Relaxation rate of the East model with a softened constraint

In equilibrium the sites of an infinite chain independently hold 0 or 1, with probabilities 2/3 and 1/3. Site i is redrawn at rate 1 if site i + 1 is 1, and at rate 1/10 otherwise. Bound the generator's gap Δ.

All bounds are rounded outwards (lower ones down, upper ones up). The percentage width comes from the printed bounds, as does the percentage after “at least”, which is rounded down.

Minus the generator is H = Σhᵢ, where hᵢ = g(1 − average over site i), and the rate g depends on the context, which is written with a dot for that site. Comparison with independent sites gives Δ ≥ 1/10.

On 2 free sites (in parentheses) between fixed ones, the nonzero blocks of H are
(00,01,10,11)0: [[2,−1,−1,0], [−2,12,0,−10], [−2,0,3,−1], [0,−20,−2,22]]/30, characteristic polynomial x(10x − 1)(50x² − 60x + 7), eigenvalues 0, 1/10, (6 − √22)/10, (6 + √22)/10
(00,01,10,11)1: [[11,−10,−1,0], [−20,30,0,−10], [−2,0,12,−10], [0,−20,−20,40]]/30, characteristic polynomial x(x − 1)(10x² − 21x + 5), eigenvalues 0, (21 − √241)/20, 1, (21 + √241)/20

On 3 free sites, the nonzero blocks of H are
(000,001,010,011,100,101,110,111)0: [[3,−1,−1,0,−1,0,0,0], [−2,13,0,−10,0,−1,0,0], [−2,0,13,−1,0,0,−10,0], [0,−20,−2,32,0,0,0,−10], [−2,0,0,0,4,−1,−1,0], [0,−2,0,0,−2,14,0,−10], [0,0,−20,0,−2,0,23,−1], [0,0,0,−20,0,−20,−2,42]]/30, characteristic polynomial x(10x − 1)(10x − 11)(50x² − 60x + 7)(500x³ − 1200x² + 505x − 51), eigenvalues 0, 1/10, (6 − √22)/10, 0.153, 0.351, …
(000,001,010,011,100,101,110,111)1: [[12,−10,−1,0,−1,0,0,0], [−20,31,0,−10,0,−1,0,0], [−2,0,22,−10,0,0,−10,0], [0,−20,−20,50,0,0,0,−10], [−2,0,0,0,13,−10,−1,0], [0,−2,0,0,−20,32,0,−10], [0,0,−20,0,−2,0,32,−10], [0,0,0,−20,0,−20,−20,60]]/30, characteristic polynomial x(x − 1)(10x − 11)(10x² − 21x + 5)(50x³ − 210x² + 217x − 33), eigenvalues 0, 0.183, (21 − √241)/20, 1, 11/10, …

A short certificate, checked exactly, is M = 0.6{h₁,h₂} + 0.4{h₂,h₃} + {h₁,h₃} + ΣᵢΣ_P aᵢ(P) g(P) Pᵢ ≥ 0, where h = Σg(P) P, with one projector P for each context:
context | g | a₁, a₂, a₃ | g − Σa
·0 | 1/10 | 0, −0.01, 0.01 | 0.1
·1 | 1 | 0.3, 0.45, 0.15 | 0.1
The anticommutators have total weight 1 at each distance up to 2, as in H², and farther terms commute and have products ≥ 0. So the translates of M add up to at most H² − 0.1H, and Δ ≥ 0.1.

Upper bounds. A test function Σₓe^(ikx)uₓ gives Δ ≤ f/S, its Dirichlet form over its variance, per site. Below, [w] is 1 where the string w occurs and 0 elsewhere. For u = [000] at k = 0, f sums probability × rate × |change|² over one direction of each move that contributes: 00(1→0)00 16/243 × 1/15 × 9; 00(1→0)01 8/243 × 1/15 × 4; 00(1→0)1 4/81 × 2/3 × 1; 10(1→0)00 8/243 × 1/15 × 4; 10(1→0)01 4/243 × 1/15 × 1; 1(1→0)00 4/81 × 1/15 × 1. S is the Fourier sum of the covariances at all distances, and both come from unrounded values. The best few distinct bounds from each length of string, with k the best multiple of π/2 or π/3 for each u:
u | mean | covariance at distance 0, 1, … | k | S | f | Δ ≤
[0] | 2/3 | 2/9 | 0 | 2/9 | 4/45 | 2/5
[00] | 4/9 | 20/81, 8/81 | 0 | 4/9 | 38/405 | 19/90
[10] | 2/9 | 14/81, −4/81 | π | 22/81 | 22/405 | 1/5
[000] | 8/27 | 152/729, 80/729, 32/729 | 0 | 376/729 | 344/3645 | 43/235
[100] | 4/27 | 92/729, −16/729, −16/729 | π/2 | 124/729 | 142/3645 | 71/310
[0000] | 16/81 | 1040/6561, 608/6561, 320/6561, 128/6561 | 0 | 3152/6561 | 0.0880 | 0.184
[00000] | 32/243 | 0.114, 0.0704, 0.0412, 0.0217, … | 0 | 0.398 | 0.0772 | 0.194
[000000] | 64/729 | 0.0801, 0.0508, 0.0313, 0.0183, … | 0 | 0.308 | 0.0645 | 0.210
Optimizing u on 2, 3, 7, 9 sites (2, 4, 64, 256 parameters, 0.3 s) gives Δ ≤ 1/5, 0.1730, 0.165889, 0.165887.

Lower bounds. Let εₘ be the least nonzero level of m consecutive terms with the worst fixed boundary. Terms more than 1 apart commute, so their products are ≥ 0, and ‖h‖ ≤ 1. Squaring the block and adding its translates, as Knabe did, then gives Δ ≥ (mεₘ − 1)/(m − 1), which no length below makes positive. Gosset and Mozgunov's weights j(m + 1 − j) on the terms give (275/288)(ε₉ − 3/55) at m = 9. More flexibly, a semidefinite program makes Σᵢⱼhᵢhⱼ/(m − |i − j|) − γΣhᵢ/m + Y⊗1 − 1⊗Y ≥ 0 on the block, where Y acts on the excited states of m − 1 terms, within each class of strings that they connect. Over all translates Y cancels and only distant products are missing, so H² ≥ γH and Δ ≥ γ.
m | largest matrix | εₘ ≥ | that boundary | Gosset–Mozgunov | unknowns in Y | γ | seconds
2 | 4 | 1/10 | …0 | none | 2 | fails (≈ −0.086) | <0.01
3 | 8 | 1/10 | …0 | none | 12 | 0.148 | <0.01
4 | 16 | 1/10 | …0 | none | 56 | 0.1635 | 0.01
5 | 32 | 1/10 | …0 | none | 240 | 0.16551 | 0.04
6 | 64 | 1/10 | …0 | none | 992 | 0.165854 | 0.4
7 | 128 | 0.099999 | …0 | 0.0166 | 4032 | 0.165884 | 9
8 | 256 | 0.099999 | …0 | 0.0324 | – | not run | 0.04
9 | 512 | 0.099999 | …0 | 0.0434 | – | not run | 0.3

What mattered at m = 6. Each version of that inequality is limited by a worst block state (uncertified), whose products at distance 0, 1, … add up to about the best γ, in units of its energy. With Y = 0 it has ≈0, ≈0, ≈0, ≈0, ≈0, 100% of its energy on successive terms, whereas Y forces equal shares.
version | % of its energy in the leading contexts | products by distance | γ
Y = 0 | ·0: 100 | 0.1000, ≈0, ≈0, ≈0, ≈0, ≈0 | 0.0999
no products beyond distance 1 | ·0: 81, ·1: 19 | 0.269, −0.151 | 0.118
full | ·0: 79, ·1: 21 | 0.290, −0.156, 0.028, 0.004, 0.001, 0.0001 | 0.165854

So 0.165884 ≤ Δ ≤ 0.165887, a width of 0.0018% of the upper bound. The level ε₉ ≤ 0.100001, with ≈0, ≈0, ≈0, ≈0, ≈0, ≈0, ≈0, ≈0, 100% of its energy on successive terms, lies at least 39% below Δ: the ends put it inside the bulk gap.